An exciton in one subband of a thick well in a magnetic field

The attraction v is the mean of 1/√(r² + z²) over a Gaussian separation z with standard deviation w = 0.5. In excitonic units the relative motion in the continuum plane has H = −½∇² + V, with V = −v + 0.125r² for equal masses and zero pseudomomentum in a field B = 1. Enclose E, the lowest level with angular momentum m = 0.

Bounds are rounded outwards (lower ones down, upper ones up), and coefficients so as to lower each tangent and raise the parabola. Gaps and percentages come from the printed numbers.

Near 0, v ≈ 1.596 ln(1.060/r), and far out v ≈ 1/r − 0.125/r³. Since V ≥ −1/r, the Coulomb level with no nodes, n = 1/2, gives E ≥ −1²/(2·0.5²) = −2. V is convex in 1/r, so it lies above its tangent at r = 0.45, −0.449 − 0.552/r. Hence E ≥ −0.449 − 0.552²/(2·0.5²) ≥ −1.059. V is concave in r², so it lies below the parabola −1.305 + 0.5174r² that touches at r = 1. Its frequency is ω = √1.0348, so E ≤ −1.305 + ω ≤ −0.287.

The positive function ψ = (r + 0.56)^(0.784) exp(−1.66r) has
  Hψ/ψ = V − 1.3778 + 0.13/r + 2.00144/(r + 0.56) + 0.084672/(r + 0.56)².
Interval arithmetic shows that this exceeds −0.73 everywhere, so by Barta's theorem E does too.
Some values, each from the unrounded v:
r | r·v | V | tangent | parabola | Hψ/ψ
0.02 | 0.127 | −6.34 | −28.0 | −1.30 | 2.49
0.08 | 0.332 | −4.15 | −7.35 | −1.30 | −0.568
0.2 | 0.554 | −2.77 | −3.21 | −1.28 | −0.714
0.4 | 0.737 | −1.82 | −1.83 | −1.22 | −0.698
0.6 | 0.829 | −1.34 | −1.37 | −1.12 | −0.709
0.8 | 0.881 | −1.02 | −1.14 | −0.974 | −0.719
1 | 0.913 | −0.788 | −1.00 | −0.788 | −0.718
2 | 0.972 | 0.0139 | −0.725 | 0.765 | −0.504
4 | 0.992 | 1.75 | −0.587 | 6.97 | 0.850

Temple's E ≥ ⟨H⟩ − variance/(ρ − ⟨H⟩) needs a floor ρ under all but one level of m = 0. The tangent at r = 1.4, with n = 3/2, gives 0.674 − 1.551²/(2·1.5²) ≥ 0.139. That is used as ρ. The trial φ = (1 + 1.9r)exp(−1.9r) has Hφ = (3.61 − 3.4295r)exp(−1.9r) + Vφ, so ⟨H⟩ ≈ 0.6017 − 1.3899 + 0.1154 = −0.6728, the first term being kinetic, with variance 0.0268. Subtracting 0.0268/0.812 gives E ≥ −0.706.

Lehmann's and Ritz's bounds from (1 + αr)exp(−αr), with a geometric sequence of α chosen afresh in each row. The moments (uncertified) are Ritz's, and the variance is that of the mixture with the highest Temple bound. Gaps are relative to the last ⟨v⟩.
functions | first α | ratio | ⟨r⟩ | ⟨v⟩ | variance | lower | upper | gap/⟨v⟩ | seconds, given the α
1 | 1.9 | – | 0.819 | 1.39 | 0.027 | −0.706 | −0.672 | 0.025 | 0.02
2 | 1.7 | 3 | 0.884 | 1.34 | 0.018 | −0.688 | −0.665 | 0.017 | 0.03
3 | 2 | 1.5 | 0.826 | 1.38 | 0.0046 | −0.6794 | −0.6739 | 0.0040 | 0.03
5 | 2 | 1.5 | 0.824 | 1.38 | 0.0019 | −0.6761 | −0.6739 | 0.0016 | 0.04
8 | 2 | 1.3 | 0.821 | 1.38 | 4.2e-4 | −0.67489 | −0.67438 | 3.7e-4 | 0.04
12 | 0.9 | 1.5 | 0.821 | 1.38 | 9.9e-5 | −0.67452 | −0.67440 | 8.7e-5 | 0.06
17 | 1 | 1.3 | 0.821 | 1.38 | 1.0e-5 | −0.674425 | −0.674412 | 9.4e-6 | 0.09

So −0.674425 ≤ E ≤ −0.674412. Half of the variance comes from r < 0.047 with one function, and from r < 0.0012 with 17. Relative to ⟨v⟩, the earlier lower bounds fall short of the best upper one by 96.1% (Coulomb), 28% (tangent) and 4.0% (Barta).

Some low levels:
m, level | tangent | parabola | lower | upper
0, 1 | −1.059 | −0.287 | −0.6745 | −0.6744
1, 1 | 0.139 | 0.486 | 0.3640 | 0.3641
0, 2 | 0.139 | 1.0866 | 0.7980 | 0.7983
2, 1 | 0.791 | 1.0866 | 1.0261 | 1.0263
1, 2 | 0.791 | 1.645 | 1.4765 | 1.4767
0, 3 | 0.791 | 2.185 | 1.9214 | 1.9223
So 2p lies at least 0.433 below 2s.